Error bounds on the dipole moment μ_y of thionyl fluoride

Thionyl fluoride, F₂OS, has the SMILES FS(F)=O, whose order numbers its heavy atoms. The conformer taken has these (x, y, z) in Å and their images under x → −x: F1 (1.16, −0.21, 0.74), S2 (0, 0.51, −0.10), O4 (0, −0.10, −1.39). Ĥ is the Coulomb Hamiltonian of 8 electrons (34 more are frozen) in 8 orbitals: 6a″² 13a′² 7a″² 14a′² of Hartree–Fock (RHF) in cc-pVDZ, and the span of their 4 most occupied MP2 natural virtuals. Its rounded integrals define a finite-basis problem, not the continuum one. Energies are in mEh, with totals counted from E(RHF) = −671.196 Eh. The Fock levels are 6a″ −672, 13a′ −602 (51% on O4), 7a″ −551 (77% on O4), 14a′ −494 (50% on O4), 15a′ 400 (62% on S2), 8a″ 413, 16a′ 551 (54% on S2) and 17a′ 1091. Percentages are uncertified weights of orbitals on atoms and, below, of vectors in excitations i → a of the RHF determinant (only the largest are listed).

ψ is the lowest of 900 ¹A′ states (in Cs), and A is the dipole moment μ_y, Σqy over all charges q, about the centre of nuclear charge (in D). Operators are projected on these states. Enclose ⟨A⟩ in ψ from the means E, a and standard deviations σ, Δ of Ĥ, A in trial states φ: configuration interaction truncated by excitation rank. A sharp floor under the second level may be used. Bounds are rounded outwards. Widths are taken from the printed bounds; other table entries, intermediate steps and diagnostics use unrounded values.

As an exception, ratios quoted in the text come from the printed numbers. Bounds on sin θ and the margin after ± are rounded up, and the worst-case cos θ down.

The one-electron matrix of A has the rounded eigenvalues −2.4, −1.62, −0.98, 0.37, 0.83, 0.84, 1.15, 1.33, and the frozen electrons add 0.71. Filling the unrounded ones from either end with 4 pairs gives A₋ = −8.6 ≤ A ≤ A₊ = 9.1. Shell by shell, RHF gives 0.707 (frozen electrons) + 2×1.308 (6a″) − 2×0.189 (13a′) + 2×0.635 (7a″) − 2×0.982 (14a′) ≈ 2.25. The determinant's Δ² = 2×0.635² (14a′ → 17a′) + 2×0.623² (14a′ → 16a′) + 2×0.576² (7a″ → 8a″) + 2×0.341² (13a′ → 15a′) + 2×0.210² (13a′ → 16a′) + 2×0.156² (6a″ → 8a″) + … ≈ 1.62², and its σ² = 377² is 14% 13a′ 7a″ → 8a″ 16a′, 13% 7a″² → 8a″² and 13% 7a″ 14a′ → 15a′ 8a″. The second ¹A′ level (65% 14a′ → 15a′), rounded down, is β = 480. A verified Cholesky factorization of Ĥ − β plus a rank-one term proves that only ψ lies below it (this step needs the whole matrix, and is not timed below).

Write ψ = φ cos θ + χ sin θ, with χ ⊥ φ. Any admixture of levels above β adds to the spread of φ's energy, so (Temple, Eckart) tan θ ≤ σ/(β − E), which for CISD is 96.23/(480 + 69.0): at worst, sin θ = 0.1727 and cos θ = 0.9849. If B ⪰ 0 has mean b in φ, Cauchy–Schwarz gives ⟨B⟩ ≥ ⟨ψ|B|φ⟩²/b ≥ (b cos θ − Δ sin θ)²/b for a positive bracket (Weinhold). Here a = 2.21 and Δ = 1.547. For B = A + 8.6 the bracket is 10.81×0.9849 − 1.547×0.1727 = 10.38, so ⟨A⟩ ≥ −8.6 + 10.38²/10.81 ≈ 1.3. For B = 9.1 − A the bracket is 6.89×0.9849 − 1.547×0.1727 = 6.52, so ⟨A⟩ ≤ 9.1 − 6.52²/6.89 ≈ 3.0. Without Δ, the bound a ± (A₊ − A₋) sin θ = 2.21 ± 3.06 is 3.6 times as wide.

The same steps for each trial state, with the milliseconds taken to find it, give:
φ | dimension | ms | E | σ | a | Δ | sin θ ≤ | lower | upper
RHF | 1 | <0.1 | 0.0 | 377 | 2.25 | 1.62 | 0.618 | −3.4 | 6.3
CISD | 81 | 0.5 | −69.0 | 96.2 | 2.21 | 1.55 | 0.173 | 1.3 | 3.0
CISDT | 289 | 3 | −69.4 | 89.0 | 2.22 | 1.54 | 0.160 | 1.4 | 2.9
CISDTQ | 611 | 18 | −71.6 | 12.6 | 2.21 | 1.54 | 0.0229 | 2.13 | 2.29
CISDTQ5 | 819 | 53 | −71.7 | 9.38 | 2.21 | 1.54 | 0.0170 | 2.15 | 2.27
CISDTQ56 | 891 | 63 | −71.7 | 0.604 | 2.2119 | 1.54 | 0.00110 | 2.2085 | 2.2153

The RHF value, 2.25112, is first excluded by CISDTQ56, and that proves that correlation in this space lowers ⟨A⟩ by 0.0358 to 0.0427 D. ⟨A⟩ is positive, as CISD is the first to prove. The width at CISDTQ56 is 17% of 0.0392, the distance from RHF's 2.2511 to the uncertified true 2.2119.

Diagonalization (uncertified) gives E₀ = −71.68 and ⟨A⟩ = 2.21188, and locates the slack. For some of the trial states, the table compares the bound on sin θ that an exact E₀ would allow with the true value, and then shows what the error χ is made of and how much it changes ⟨A⟩:
φ | E − E₀ | Eckart's √((E − E₀)/(β − E₀)) | true sin θ | χ | unsigned cosine of χ and (A − a)φ | linear term, sin 2θ ⟨χ, Aφ⟩ | ⟨A⟩ − a
CISD | 2.7 | 0.071 | 0.030 | 77% quadruples | 0.016 | 0.0015 | −0.00064
CISDT | 2.3 | 0.065 | 0.027 | 92% quadruples | 0.027 | −0.0023 | −0.0039
CISDTQ | 0.035 | 0.0080 | 0.0029 | 53% 5-fold excitations | 0.0024 | 2.1×10⁻⁵ | −7.2×10⁻⁷
CISDTQ5 | 0.018 | 0.0057 | 0.0019 | 98% 6-fold excitations | 0.0038 | −2.3×10⁻⁵ | −3.4×10⁻⁵
CISDTQ56 | 5.4×10⁻⁵ | 0.00032 | 8.9×10⁻⁵ | 53% 8-fold excitations | 0.0012 | −3.2×10⁻⁷ | −3.5×10⁻⁷

At CISDT, the bound on sin θ is 5.9 times the truth: it allows for an error only 552 above E₀, while the root-mean-square excitation is 3280. For CISDT, (A − a)φ is 91% singles and χ mainly quadruples, and taking the two as parallel overstates the linear term 37-fold.

With CISDTQ56's sin θ ≤ 0.00110, other observables are bounded too:
observable | range | RHF | a | Δ | lower | upper
inverse-distance sum at F3, Σ1/r over the active electrons, with r measured from the F3 nucleus, averaged over its Cs images (in a₀⁻¹) | [2.13, 4.66] | 3.5482 | 3.55276 | 0.210 | 3.55230 | 3.55323
spatial extent, Σr² over the 8 active electrons, about the centre of nuclear charge (in a₀²) | [52.3, 70.4] | 68.0973 | 67.9764 | 1.78 | 67.9724 | 67.9803